Building the Kantorovich potential of four electrons on 7 sites of a square lattice

A finite lattice model has four electrons, at most one per site. The sites are A (0,0), B (1,0), C (0,1), D (1,1), E (2,1), F (3,1), G (0,2):

  A B
  C D E F
  G

The softened Coulomb pair energy 120/√(r² + 1) is rounded to w = 85, 69, 54, 49, 38, 36 at squared distances r² = 1, 2, 4, 5, 9, 10. The mean occupations are ρ = A 0.4, B 0.4, C 0.9, D 0.7, E 0.4, F 0.3, G 0.9. A plan is a mixture of configurations (lists of occupied sites) with these means, and V is the least mean repulsion of any plan. No quantum state with these occupations has less.

The pair energies are
   B  C  D  E  F  G
A 85 85 69 49 36 54
B    69 85 69 49 49
C       85 54 38 85
D          85 54 69
E             85 49
F                36

Given any potential u on the sites, call a configuration's repulsion minus its sum of u its net energy. If c is the lowest of the 35 net energies, averaging gives V ≥ c + Σ u_i ρ_i. Start from the Hartree potential Σ_{j≠i} w_ij ρ_j, rounded: u = A 238, B 242, C 231, D 250, E 225, F 172, G 196. The lowest is ABEG, with c = 355 − 238 − 242 − 225 − 196 = −546, so V ≥ −546 + 892.9 = 346.9.

If every lowest configuration has at most k electrons in a set S, but ρ(S) > k, raising u on S by δ gains δ(ρ(S) − k), until a fuller configuration ties. Each step scans many sets for an S with a large gain. It lists the configurations that are lowest, then one that ties with them soonest and its present net energy.
1. S = BCDG has ρ = 2.9 but gets 2 from ABEG. BCEG has 3 there, at 375 − 242 − 231 − 225 − 196 = −519, so δ = 27. Now u = (238, 269, 258, 277, 225, 172, 223), c = −600, V ≥ 371.2.
2. S = CDG has ρ = 2.5 but gets at most 2 from ABEG, BCEG. BCDG has 3 there, at 442 − 269 − 258 − 277 − 223 = −585, so δ = 15. Now u = (238, 269, 273, 292, 225, 172, 238), c = −630, V ≥ 378.7.
3. S = AC has ρ = 1.3 but gets 1 from BCDG, BCEG. ACDF has 2 there, at 367 − 238 − 273 − 292 − 172 = −608, so δ = 22. Now u = (260, 269, 295, 292, 225, 172, 238), c = −652, V ≥ 385.3.
4. S = CDEFG has ρ = 3.2 but gets 3 from ACDF, BCDG, BCEG. CDFG has 4 there, at 367 − 295 − 292 − 172 − 238 = −630, so δ = 22. Now u = (260, 269, 317, 314, 247, 194, 260), c = −718, V ≥ 389.7.
5. S = AG has ρ = 1.3 but gets 1 from ACDF, BCDG, BCEG, CDFG. ADFG has 2 there, at 318 − 260 − 314 − 194 − 260 = −710, so δ = 8. Now u = (268, 269, 317, 314, 247, 194, 268), c = −726, V ≥ 392.1.
6. S = ACDEG has ρ = 3.3 but gets 3 from ACDF, ADFG, BCDG, BCEG, CDFG. ACEG has 4 there, at 376 − 268 − 317 − 247 − 268 = −724, so δ = 2. Now u = (270, 269, 319, 316, 249, 194, 270), c = −732, V ≥ 392.7.
7. S = DE has ρ = 1.1 but gets 1 from ACDF, ACEG, ADFG, BCDG, BCEG, CDFG. ADEG has 2 there, at 375 − 270 − 316 − 249 − 270 = −730, so δ = 2. Now u = (270, 269, 319, 318, 251, 194, 270), c = −734, V ≥ 392.9.

The lowest configurations can now be mixed into ρ, and such a plan attains the bound:
probability | configuration | repulsion | sum of u
0.3 | BCDG | 69 + 85 + 49 + 85 + 85 + 69 = 442 | 1176
0.2 | ACEG | 85 + 49 + 54 + 54 + 85 + 49 = 376 | 1110
0.2 | CDFG | 85 + 38 + 85 + 54 + 69 + 36 = 367 | 1101
0.1 | ACDF | 85 + 69 + 36 + 85 + 38 + 54 = 367 | 1101
0.1 | ADEG | 69 + 49 + 54 + 85 + 69 + 49 = 375 | 1109
0.1 | BCEG | 69 + 69 + 49 + 54 + 85 + 49 = 375 | 1109
Hence V = 0.3·442 + 0.2·376 + 0.2·367 + 0.1·367 + 0.1·375 + 0.1·375 = 392.9, which is 53.69 below the mean field, Σ_{i<j} w_ij ρ_i ρ_j = 446.59. Relative to that 53.69, the gap was 86% initially, 26% after step 2, 6.0% after step 4 and 0.37% after step 6.